Three electrons in a lattice of three wells, in one dimension

Three electrons (ħ = m = 1) move in the continuum between hard walls at x = ±6, in the potential v(x) = −0.5 cos(πx/2). They have the softened Coulomb repulsion w(r) = 0.5/√(r² + 0.0625). E is the lowest doublet, and E′ the lowest quartet.

Bounds, including those on w, one-electron levels and Onsager's cost, are rounded outwards (lower ones down, upper ones up). Gaps come from the printed numbers.

The lowest one-electron levels are:
orbital | free wavenumber | energy to first order in v | certified at least
1 | (1/12)π | 0.034 + 0 | −0.071
2 | (1/6)π | 0.137 + 0 | −0.008
3 | (1/4)π | 0.308 − 0.250 | 0.035
4 | (1/3)π | 0.548 + 0 | 0.640
5 | (5/12)π | 0.857 + 0 | 0.903
Dropping w gives E ≥ −2 × 0.071 − 0.008 = −0.150, and w ≥ w(12) ≥ 0.041 for each of three pairs raises that to −0.027.

Onsager: w is positive definite, so the three electrons with countercharges 0.5, 0.5 and 0.5 at −4, 0 and 4 have energy ≥ 0, self-terms included. In place of their repulsion, v gains 0.5w(|x + 4|) + 0.5w(|x|) + 0.5w(|x − 4|), at a cost of ½(3 + 0.5² + 0.5² + 0.5²)w(0) + 0.5w(4) + 0.25w(8) ≤ 3.828. The new levels give E ≥ 2 × 0.487 + 0.563 − 3.828 = −2.291, worse than dropping w.

A preliminary trial state gives E ≤ 0.3. Bazley's inequality w ≥ P[P(w + c)⁻¹P]⁻¹P − c holds for any projection P and shift c > 0. If P keeps the orbital products with energy under the cutoff 0.3 + 3c, all others stay at or above 0.3, and a finite matrix gives the bound. Projected singly, the pairs in the orbitals (1,1,2), even or odd under exchange, would trade means for harmonic means:
pair | number | ⟨w⟩ | 1/⟨1/(w + 0.1)⟩ − 0.1
(1,1) even | 1 | 0.457 | 0.236
(1,2) odd | 1.5 | 0.249 − 0.133 ≈ 0.116 | 0.105
(1,2) even | 0.5 | 0.249 + 0.133 ≈ 0.382 | 0.209
First order is about −0.150 + 0.457 + 1.5 × 0.116 + 0.5 × 0.382 ≈ 0.672. The cutoff 0.6 keeps eleven doublets and gives 0.283. The best trial state's main configurations in the first eight orbitals have these uncertified weights.
orbitals | energy | in that matrix's lowest state | in the best trial state
(1,1,2) | −2 × 0.071 − 0.008 = −0.150 | 0.4886 | 0.4626
(1,2,3) | −0.071 − 0.008 + 0.035 = −0.044 | 0.3051 | 0.3133
(2,3,3) | −0.008 + 2 × 0.035 = 0.062 | 0.2044 | 0.2133
(1,1,4) | −2 × 0.071 + 0.640 = 0.498 | 0.0019 | 0.0027
(1,3,4) | −0.071 + 0.035 + 0.640 = 0.604 | left out | 0.0026
(1,2,5) | −0.071 − 0.008 + 0.903 = 0.824 | left out | 0.0021
(3,3,4) | 2 × 0.035 + 0.640 = 0.710 | left out | 0.0012
all others | – | under 0.0005 | 0.0022

Rayleigh–Ritz gives upper bounds, and gaps are relative to w's effect, 0.448.
c | cutoff | states | lower | upper | gap | time
0.1 | 0.6 | 11 | 0.283 | 0.310 | 6.0% | 0.11 s
0.3 | 1.2 | 31 | 0.2947 | 0.3007 | 1.3% | 90 ms
1 | 3.3 | 130 | 0.2975 | 0.2986 | 0.25% | 0.13 s
2 | 6.3 | 373 | 0.29805 | 0.29841 | 0.080% | 0.29 s
5 | 15.3 | 1482 | 0.298271 | 0.298339 | 0.015% | 3.2 s
At the fixed cutoff 6.3, c = 0.1 gives 0.29732, c = 1 gives 0.29787, c = 2 gives 0.29805 and c = 2.2 gives only the omitted states' 6.3 − 3 × 2.2 = −0.3. Altogether 0.298271 ≤ E ≤ 0.298339.

The same method encloses the other state.
state | bound without w | main orbitals and weight | lower | upper | minus E
lowest quartet | −0.044 | (1,2,3), 99% | 0.3083238 | 0.3083296 | [0.0099848, 0.0100586]

Other repulsions give:
w | E | E′ − E
0.05/√(r² + 0.0625) | [−0.07539, −0.07531] | [0.06862, 0.06871]
0.125/√(r² + 0.0625) | [0.00595, 0.00613] | [0.04036, 0.04055]
0.25/√(r² + 0.0625) | [0.11223, 0.11245] | [0.02202, 0.02225]
0.75/√(r² + 0.0625) | [0.47403, 0.47430] | [0.00547, 0.00577]